Two unequal rooms joined by one door

The hard box 0 < x < 6, 0 < y < 4 has a thin hard wall at x = 4, open for 0 < y < 3. Bound the lowest levels of the continuum −∇².

Bounds, including those on the lowest level's shift, are rounded outwards (lower ones down, upper ones up). Gaps, percentages and the shift come from the printed numbers.

Without the wall, the first levels are 13π²/144 = 0.8910 and 25π²/144 = 1.713. With the door shut, the first is π²/8 = 1.2337. At energy E, the mode sin qy with q = mπ/4 has κ = √(q² − E), and with unit value at the wall and zero at both ends, its slope drops there by D = κ(coth 4κ + coth 2κ).

Weinstein's method lowers the levels by relaxing ψ = 0 on the wall to the single condition ∫gψ dy = 0. Take g = 6 on (3, 3.25) and 1 on (3.25, 4), so that G = ∫g sin qy dy = [6 cos(3q) − 5 cos(13q/4) − cos(4q)]/q. At E = 0.983:

m | κ | D | G | G²/D ≤
1 | 0.6051031i | −0.460105 | 1.164642 | −2.948
2 | 1.2184 | 2.456 | −1.8547 | 1.401
3 | 2.1374 | 4.276 | 1.811 | 0.768
4 | 2.981 | 5.962 | −1.1028 | 0.204
5 | 3.800 | 7.600 | 0.086 | 0.001
6 | 4.607 | 9.214 | 0.768 | 0.065
7 | 5.408 | 10.82 | −1.095 | 0.111
8 | 6.204 | 12.41 | 0.796 | 0.052
9 | 6.999 | 14.00 | −0.066 | 0.001
10 | 7.791 | 15.58 | −0.715 | 0.033

The later terms add at most 0.276, for a total of at most −0.036. A negative total means that the constraint removes the one level below E, so λ₁ ≥ 0.983. From above, let ψ solve −∇²ψ = Eψ in each room. Across the door it is piecewise linear, with 0 at the ends and 6 at 1.5 and 5 at 2.5. Its transform is F = [5 sin(3q/2) + 9 sin(5q/2) − 10 sin(3q)]/q². At E = 1.01:

m | κ | D | F | F²D ≤
1 | 0.62702i | −0.6481 | 9.505 | −58.55
2 | 1.207 | 2.434 | 2.907 | 20.57
3 | 2.131 | 4.263 | −2.2387 | 21.37
4 | 2.9765 | 5.953 | 0.405 | 0.98
5 | 3.796 | 7.592 | 0.111 | 0.10
6 | 4.604 | 9.208 | −0.578 | 3.08
7 | 5.405 | 10.81 | 0.662 | 4.74
9 | 6.997 | 13.99 | −0.4004 | 2.25
10 | 7.789 | 15.58 | 0.208 | 0.68
11 | 8.581 | 17.16 | −0.023 | 0.01

The modes that the table skips have F = 0. The later terms add at most 1.21, for a total of at most −3.56. This has the sign of ∫|∇ψ|² − Eψ², so λ₁ ≤ 1.01. With several functions of each kind the sums become matrices, whose negative eigenvalues count the levels. The first row below starts afresh, with a constant g on each piece of wall and a single hat function in each door, and later rows subdivide these, most finely near the wall's tips. Levels that the first row already fixes to within 0.05% are left out.

functions g, ψ | λ₁ | λ₂ | λ₃ | λ₅ | λ₁'s gap/shift | time
1, 1 | 0.965 to 1.038 | 1.786 to 1.878 | 2.93 to 3.09 | 3.84 to 4.51 | 30% | 0.1 s
3, 3 | 0.984 to 1.000 | 1.808 to 1.833 | 2.965 to 3.017 | 3.91 to 4.18 | 6.6% | 0.1 s
6, 7 | 0.9883 to 0.9919 | 1.813 to 1.819 | 2.970 to 2.978 | 3.932 to 3.960 | 1.5% | 0.2 s
13, 15 | 0.98954 to 0.98985 | 1.815 to 1.816 | 2.971 to 2.973 | 3.936 to 3.940 | 0.13% | 0.2 s

The shift of λ₁ from the shut room is 0.2438 to 0.2442, and the table divides by the first. That is 71% of what removing the wall would give, with 75% of it open.